Quantum bond vibrations in an acyclic C₁₃H₁₅⁻ skeleton

In a Su–Schrieffer–Heeger model without Coulomb terms, 14 π electrons in all, each of spin ½, move on 13 carbon atoms, bonded along 1–2–3–4–5–6–7–8–9, 5–10–11–12, 11–13. The one-electron matrix h has −t on each of the 12 bonds, and each t is the coordinate of its own untruncated oscillator, with the potential (t − 1)²/κ and the quantum ω. In units of an unstrained bond's hopping, κ = 0.8 and ω = 0.05. Enclose the ground energy E, counted from the free oscillators' zero-point energy.

Bounds are rounded outwards (lower ones down, upper ones up), and both terms of a bond's energy are rounded so as to lower it. The tables' gaps come from the printed numbers.

At t = 1, det(x + h) = x(x² − x − 1)(x² + x − 1)(x⁸ − 9x⁶ + 25x⁴ − 22x² + 2). The occupied Hückel levels are −2.130, −1.688, −1.618, −1.229, −0.618, −0.320, 0, which before rounding give −15.207. A Lewis structure that doubles 1–2, 3–4, 5–10, 6–7, 8–9, 11–13, at t = 1.8, gives E ≤ −6·2.8 = −16.8.

At any geometry the electrons' energy is at least −tr|X| + μ, with X = h − μ, and tr|X| ≤ tr(A + XA⁻¹X)/2 for every matrix A > 0. That is quadratic in the t's, so H lies above a set of softened harmonic oscillators. For μ = 0 and a diagonal A, each atom adds −A/2. A bond gains −ct², with c the mean of 1/A on its two atoms, and its ground energy is −c/(1 − κc) + (ω/2)(√(1 − κc) − 1).
A = 2.2, as in McClelland's bound, gives E ≥ −13·1.1 − 12(0.7143 + 0.0051) = −22.9328. Better, take A = 1.7 on the four atoms with one bond, 2.2 on the seven atoms with two bonds and 2.7 on the two atoms with three bonds:
two bonds of type 1–2: c = 195/374, 1 − κc = 109/187, energy −0.8945 − 0.006
two bonds of type 1–3: c = 220/459, 1 − κc = 283/459, energy −0.7774 − 0.0054
four bonds of type 2–2: c = 5/11, 1 − κc = 7/11, energy −0.7143 − 0.0051
four bonds of type 2–3: c = 245/594, 1 − κc = 199/297, energy −0.6156 − 0.0046
So E ≥ −(4·1.7 + 7·2.2 + 2·2.7)/2 − 2·0.9005 − 2·0.7828 − 4·0.7194 − 4·0.6202 = −22.525.

From above, relaxing the bonds to t = 1 + κp, with p the bond order, moves the levels to −3.10, −2.50, −2.49, −1.89, −1.18, −0.71, 0, at an elastic cost of 4.326. From the unrounded levels, that determinant gives E ≤ −19.425, and mixing in states with one phonon and one electron–hole pair gives E ≤ −19.444 (20 ms). The unrounded levels' HOMO–LUMO gap goes from 0.320 to 0.714. The tables give upper minus lower bound relative to the upper bound's gain over Hückel, here 4.237. The choice A = |X|, with μ at the Fermi level, makes the inequality exact at one geometry. At the relaxed one its diagonal is 1.61, 2.10, 1.95, 1.95, 2.29, 1.95, 1.95, 2.10, 1.61, 1.77, 2.47, 1.19, 1.19. The first two rows are worked above, and the last bound is a separate certificate with a full matrix A.
A | E ≥ | gap
a number | −22.9328 | 82%
by number of bonds | −22.525 | 73%
|X| with every t ≈ 1.50 | no bound: the oscillators are unstable | undefined
|X| at the relaxed geometry | no bound: the oscillators are unstable | undefined
optimized (0.2 s) | −19.565 | 2.9%

The optimized A leaves frequencies of 0.12, 0.33, 0.46, 0.47, 0.50, 0.55, 0.61, 0.71, 0.77, 0.79, 0.80, 0.82 times ω. Against the determinant it loses 0.140, 9.3% of that in the potential's minimum and 90.7% in zero-point energy, while the phonon admixture gains 0.019. Uncertified:
bonds | Hückel p | relaxed t | mean t in the lower bound
1–2, 8–9 | 0.87 | 1.74 | 1.73
2–3, 7–8 | 0.48 | 1.30 | 1.31
3–4, 6–7 | 0.79 | 1.69 | 1.67
4–5, 5–6 | 0.46 | 1.30 | 1.31
5–10 | 0.70 | 1.64 | 1.61
10–11 | 0.44 | 1.28 | 1.29
11–12, 11–13 | 0.63 | 1.53 | 1.52

one change | range of relaxed t | E ≥, relaxed A | E ≥, optimized A | E ≤ | gap
ω = 0.03 | as above | unstable | −19.513 | −19.437 | 1.8%
ω = 0.3 | as above | unstable | −20.123 | −19.531 | 14%
ω = 0.5 | as above | unstable | −20.519 | −19.590 | 21%
ω = 1 | as above | unstable | −21.416 | −19.709 | 38%
κ = 0.1 | 1.04 to 1.09 | −15.744 | −15.743 | −15.725 | 3.5%
κ = 0.2 | 1.08 to 1.18 | −16.282 | −16.281 | −16.247 | 3.3%
κ = 0.3 | 1.12 to 1.27 | −16.823 | −16.822 | −16.772 | 3.2%
κ = 1.2 | 1.38 to 2.13 | unstable | −21.822 | −21.635 | 2.9%
κ = 1.5 | 1.43 to 2.43 | unstable | −23.551 | −23.304 | 3.1%